Casimir bounds for a Heisenberg magnet in a field on the infinite checkerboard lattice

Site i has spin sᵢ and spin vector Sᵢ (ħ = 1), for which its name also stands. Letters name the sites of a cell, subscripts give the cell's coordinates, and H is the sum of h over all translations. Enclose the ground-state energy per cell, e₀, for
  h = 2a₀₀·b₀₀ + 2a₀₀·b₁₀ + 2a₀₁·b₀₀ + 2a₀₁·b₁₀ + a₀₀·a₁₀ + b₀₀·b₀₁ − 17(a₀₀ᶻ + b₀₀ᶻ), with all spins 3/2

Bounds are rounded outwards (lower ones down, upper ones up). Percentages come from the rounded numbers as printed.

Giving each term its own lowest eigenvalue, e₀ ≥ −177/2. Larger blocks can do better, and the addition of angular momenta solves some of them. Translates of a term count as the same term.

Two groups of sites whose spins add up to p and q have, at total spin S, a scalar product of at least [S(S+1) − p(p+1) − q(q+1)]/2. When a block's field μ equals one of its allowed values of S, S(S+1)/2 − μS is least there. Allowing single bonds to take shares of the field, write h as the sum of the left sides in
  a₀₁·b₀₀ − (b₀₀ + a₀₁)ᶻ ≥ (2 − 2·(15/4))/2 − 1 = −15/4
  a₀₁·b₀₀ − 2(b₀₀ + a₀₁)ᶻ ≥ (6 − 2·(15/4))/2 − 4 = −19/4
  2[a₀₁·b₁₀ − 2(b₁₀ + a₀₁)ᶻ] ≥ 2[(6 − 2·(15/4))/2 − 4] = −19/2
  a₁₀·a₀₀ − 2(a₀₀ + a₁₀)ᶻ ≥ −19/4
  2[a₀₀·b₀₀ − 2(a₀₀ + b₀₀)ᶻ] ≥ −19/2
  2[a₀₀·b₁₀ − (a₀₀ + b₁₀)ᶻ] ≥ 2[(2 − 2·(15/4))/2 − 1] = −15/2
  b₀₁·b₀₀ − 2(b₀₀ + b₀₁)ᶻ ≥ −19/4
The shared terms add up: 1 + 1 = 2 for a₀₁·b₀₀; −1 − 1·2 − 2·2 − 1·4 − 2·2 − 2 = −17 for a₀₀ᶻ; −1 − 1·2 − 2·2 − 2·2 − 2 − 1·4 = −17 for b₀₀ᶻ. So e₀ ≥ −89/2 = −44.5.

If the spins of two groups of sites add up to p ≥ q, the scalar product of their spin vectors is at least −q(p + 1). Allowing stars (a site with some of its neighbours), write h as the sum of the left sides in
  (7/4)[a₀₁·b₀₀ − 2(b₀₀ + a₀₁)ᶻ] ≥ (7/4)[(6 − 2·(15/4))/2 − 4] = −133/16
  (7/4)[a₀₁·b₁₀ − 2(b₁₀ + a₀₁)ᶻ] ≥ −133/16
  (3/4)[a₁₀·a₀₀ − 2(a₀₀ + a₁₀)ᶻ] ≥ (3/4)[(6 − 2·(15/4))/2 − 4] = −57/16
  (7/4)[a₀₀·b₀₀ − 2(a₀₀ + b₀₀)ᶻ] ≥ −133/16
  (7/4)[a₀₀·b₁₀ − 2(a₀₀ + b₁₀)ᶻ] ≥ −133/16
  (3/4)[b₀₁·b₀₀ − 2(b₀₀ + b₀₁)ᶻ] ≥ −57/16
  (1/8)a₁₁·(b₁₀ + b₂₀ + a₀₁ + b₁₁ + a₂₁ + b₂₁) ≥ −(1/8)·(3/2)·10 = −15/8
  (1/8)b₁₁·(b₁₀ + a₀₁ + a₁₁ + a₀₂ + a₁₂ + b₁₂) ≥ −15/8
Here 7/4 + 1/8 + 1/8 = 2 for a₀₁·b₀₀, a₀₁·b₁₀, a₀₀·b₀₀, a₀₀·b₁₀; −(7/4)·2 − (7/4)·2 − (3/4)·4 − (7/4)·2 − (7/4)·2 = −17 for a₀₀ᶻ; −(7/4)·2 − (7/4)·2 − (7/4)·2 − (7/4)·2 − (3/4)·4 = −17 for b₀₀ᶻ; 3/4 + (1/8)·2 = 1 for a₀₀·a₁₀, b₀₀·b₀₁. So e₀ ≥ −353/8 = −44.125.

Over all pairs of a group with total spin S, Σ Sᵢ·Sⱼ = [S(S+1) − Σ sᵢ(sᵢ+1)]/2. Allowing fully connected groups, write h as the sum of the left sides in
  −a₀₀·a₁₀ ≥ −9/4
  −b₀₀·b₀₁ ≥ −9/4
  (3/2)[b₁₀·a₀₁ + b₁₀·a₁₁ + b₁₀·b₁₁ + a₀₁·a₁₁ + a₀₁·b₁₁ + a₁₁·b₁₁ − 4(b₁₀ + a₀₁ + a₁₁ + b₁₁)ᶻ] ≥ (3/2)[(20 − 4·(15/4))/2 − 16] = −81/4
  (1/2)[b₁₀·a₀₁ + b₁₀·a₁₁ + b₁₀·b₁₁ + a₀₁·a₁₁ + a₀₁·b₁₁ + a₁₁·b₁₁ − 5(b₁₀ + a₀₁ + a₁₁ + b₁₁)ᶻ] ≥ (1/2)[(30 − 4·(15/4))/2 − 25] = −35/4
Here −1 + 3/2 + 1/2 = 1 for a₀₀·a₁₀, b₀₀·b₀₁; 3/2 + 1/2 = 2 for a₀₁·b₁₀, a₀₁·b₀₀, a₀₀·b₁₀, a₀₀·b₀₀; −(3/2)·8 − (1/2)·10 = −17 for b₀₀ᶻ, a₀₀ᶻ. So e₀ ≥ −67/2 = −33.5. Allowing bipartite blocks (two groups with every bond between them) gains nothing.

For an upper bound, take coherent spins in a plane that contains the field, with sites a to b at 330°, 30° from the field in every cell. Each bond gives its coupling times sᵢsⱼ times a cosine, and each site its field term with sᵢ times a cosine. Leaving out any zeros, ⟨h⟩ = (9/2)·(1/2) + (9/2)·(1/2) + (9/2)·(1/2) + (9/2)·(1/2) + 9/4 + 9/4 − (51/2)·(√3/2) − (51/2)·(√3/2) = 27/2 − 51√3/2 ≤ −30.6672.

Hence −33.5 ≤ e₀ ≤ −30.6672, a gap of 9.2% of the trial energy's depth below the spectrum's mean (at 0).